Exactly solvable pieces for the spin-1 Heisenberg model on a six-coordinated trigonal net, J = (1/3, −1, 3/4)

Spins 1 sit on an infinite six-coordinated trigonal net. Its 3D cell has six sites (A1 to A6), and A2(1,0,0) is A2 shifted by (1,0,0) cells. Each cell's 18 bonds form three symmetry classes:
class 1, J₁ = 1/3: A1–A2, A1–A2(1,0,0), A3–A4, A3–A4(−1,0,0), A5–A6, A5–A6(−1,0,0) (making chains)
class 2, J₂ = −1: A1–A3(1,1,0), A1–A5(−1,1,−1), A2–A4(0,−1,0), A2–A6(0,−1,1), A3–A5(−1,0,−1), A4–A6(−1,0,1) (making chains)
class 3, J₃ = 3/4: A1–A6, A1–A6(−1,0,0), A2–A3, A2–A3(1,0,0), A4–A5, A4–A5(−1,0,0) (making chains)
H = Σ J Sᵢ·Sⱼ counts each bond once, with ħ = 1. Bound the ground-state energy per site, e.

Decimal bounds are rounded outwards (lower ones down, upper ones up). Gaps and percentages come from the printed numbers.

Let cₖ be the mean of ⟨S·S⟩ over class k. The classes have 1, 1 and 1 bonds per site, so e = (1/3)c₁ − c₂ + (3/4)c₃. An operator inequality on a small piece, averaged over its symmetry copies, constrains c₁, c₂ and c₃ in any state. Minimizing e under such constraints gives a lower bound. A piece's sites are numbered as listed, and a sum of spins shares its letter with its quantum number.

Single bonds allow −2 ≤ c₁, c₂, c₃ ≤ 1, so e ≥ −19/6, with the optimum c = (−2, 1, −2).

Stars.
(a) On the two-arm star {A1, A6, A6(−1,0,0)}, K = S₂+S₃ and T = S₁+K give S₁·K = (1/2)T(T+1) − (1/2)K(K+1) − 1, with minimum −3 at (K, T) = (2, 1) (next −2 at (1, 0), then −1 at (1, 1) and (2, 2)). Its two bonds of class 3 give 2c₃ ≥ −3, which the last optimum's −4 violates.
(b) On the three-arm star {A1, A2, A6, A6(−1,0,0)}, K = S₂+S₃+S₄ and T = S₁+K give S₁·K = (1/2)T(T+1) − (1/2)K(K+1) − 1, with minimum −4 at (K, T) = (3, 2) (next −3 at (2, 1), then −2 at (1, 0)). Its bonds 1–2 (class 1) and 1–3, 1–4 (class 3) give c₁ + 2c₃ ≥ −4, which the last optimum's −6 violates.
By c₂ ≤ 1, (a) and (b), e = (−c₂) + (1/24)(2c₃) + (1/3)(c₁ + 2c₃) ≥ −1 − 1/8 − 4/3 = −59/24, now at c = (−1, 1, −3/2).

Complete multipartite pieces.
(c) On the square {A1, A5, A6, A6(−1,0,0)} (opposite corners first), K = S₁+S₂, L = S₃+S₄ and T = K+L give K·L = (1/2)T(T+1) − (1/2)L(L+1) − (1/2)K(K+1), with minimum −6 at (K, L, T) = (2, 2, 0) (next −5 at (2, 2, 1)). Its bonds 2–3, 2–4 (class 1) and 1–3, 1–4 (class 3) give 2c₁ + 2c₃ ≥ −6, which the last optimum's −5 satisfies.
They gain nothing, as c = (−1, 1, −3/2) still satisfies the one inequality kept for these pieces.

Trial states give upper bounds.
Put A2, A4 and A6 down and A1, A3 and A5 up in every cell. Then 6 of 6, 0 of 6 and 6 of 6 bonds are antiparallel, so c = (−1, 1, −1) and e ≤ −25/12 < −2.0833.
On each antiparallel bond, with i up and j down, now apply exp(−2iθ SˣᵢSʸⱼ), and write s = sin θ, u = cos θ. These gates commute, and a partner of spin S shortens a site's mean spin by u^(2S). Summing 2S over a site's partners gives m = 8. With g = uᵐ⁻¹, a gated bond's ⟨S·S⟩ is multiplied by gᵢgⱼ + s(gᵢ + gⱼ), and any other's by u^(2S) for each partner that its ends don't share:
  c₁ = −u¹⁴ − 2su⁷
  c₂ = u¹⁶
  c₃ = −u¹⁴ − 2su⁷
At s = 0.07, c ≈ (−1.1038, 0.9615, −1.1038) and e ≤ −2.1572.

Each row keeps the pieces above it, except in the last column. Gaps run from the exact fractions above to the −2.1572 of the gated state, relative to its magnitude.
pieces added | inequalities kept for these pieces (the strongest for each left side) | e ≥ | gap | e ≥ from these and single bonds
single bonds | 6 | −3.1667 | 47% | −3.1667
stars | 16 | −2.4584 | 14% | −2.4584
complete multipartite pieces | 1 | −2.4584 | 14% | −2.8334
The last column also rests on:
  for complete multipartite pieces, e = (−c₂) + (5/12)c₃ + (1/6)(2c₁ + 2c₃) ≥ −1 − 5/6 − 1 = −17/6
Of the inequalities kept in all rows together, 14 aren't printed above, as no bound in the table needs them.

So −2.4584 ≤ e ≤ −2.1572. The gated state leaves slack 0.0385 in c₂ ≤ 1, 0.7924 in (a) and 0.6886 in (b). Multiplied by 1, 1/24 and 1/3, that is 13%, 11% and 76% of the gap of 0.3012. With e ≤ −2.1572, the inequalities above force c₁ ≤ −0.096; c₂ ≥ 0.698; −1.500 ≤ c₃ ≤ −0.654.

Varying J₃ alone also uses:
  2c₁ ≥ −3, from equal weights on the two-arm star {A1, A2, A2(1,0,0)}
  2c₁ + 2c₃ ≥ −5, from equal weights on the four-arm star {A1, A2, A6, A2(1,0,0), A6(−1,0,0)}
The bound is then a broken line:
J₃ | optimal c | e ≥
0 to 1/3 | (−3/2, 1, −1) | −3/2 − J₃
1/3 to 2 | (−1, 1, −3/2) | −4/3 − (3/2)J₃